Inner projections for Hooke's atom

Two electrons in ℝ³ have H = ½(p₁² + p₂² + r₁² + r₂²) + V in oscillator units, with V = 2/r at distance r. In atomic units that is ω = 1/4. E is the second level with relative angular momentum 1 (a triplet) and an unexcited centre of mass.

Bounds are rounded outwards (lower ones down, upper ones up). Gaps come from the printed numbers.

Write the state as f(r) times the free r exp(−r²/4). On f, H = 4 + K + V, and means ⟨…⟩ have the weight r⁴ exp(−r²/2). Here Krᵏ = k rᵏ − k(k + 3) rᵏ⁻², so Kr = −4/r + r and Kr² = −10 + 2r². Its levels are 0, 2, 4, 6, … ⟨Krᵏ⟩ = 0 and ⟨r⟩ = μ = (8/3)√(2/π) ≈ 2.127692 give ⟨r⁻¹⟩ = (1/4)μ, ⟨r²⟩ = 5, ⟨r³⟩ = 6μ, ⟨r⁴⟩ = 35 and ⟨r⁵⟩ = 48μ.

Schwarz's inequality gives V ≥ |g⟩⟨g|/⟨g²/V⟩ for any g. Choosing g = (K − ε)f makes this weaker repulsion solvable: it lifts as many of K's levels above ε as the quadratic form G = ⟨fg⟩ + ⟨g²/V⟩ has negative directions. Try f = 1 − (1/5)r², with Kf = 2 − (2/5)r² and 1/V = r/2:
⟨f²⟩ = ⟨1 − (2/5)r² + (1/25)r⁴⟩ = 1 − 2 + 7/5 = 2/5
⟨rf²⟩ = ⟨r − (2/5)r³ + (1/25)r⁵⟩ = μ − (12/5)μ + (48/25)μ = (13/25)μ.
So G ≈ 0.55320(ε − 2)² − 0.40000(ε − 2), negative from 2.000 to 2.723. Hence E − 4 ≥ 2.723.

At ε = 2.895, one of two levels must be lifted:
f = 1 + 1.39r − 0.748r²
g = −5.56/r + 4.585 − 2.63405r + 0.66946r²
⟨fg⟩ ≈ −1.89784
⟨g²/V⟩ ≈ 1.89762.
G ≈ −0.00022 < 0, so E − 4 ≥ 2.895. Bazley's projection on 2, 3, 4, 8 and 16 of K's eigenfunctions gives 2.817, 2.885, 2.901, 2.9146 and 2.91761.

Building f from the first n of 1, r, r², …, with Rayleigh–Ritz in the same, encloses E − 4. Gaps are relative to V's shift of this level, about 0.919.
n | lower | upper | gap | time
3 | 2.895 | 2.927 | 3.5% | 10 ms
4 | 2.9185379 | 2.9185432 | 0.00058% | 10 ms
6 | 2.9185424210 | 2.9185424226 | 1.7×10⁻⁷% | 20 ms
So 6.9185424210 ≤ E ≤ 6.9185424226.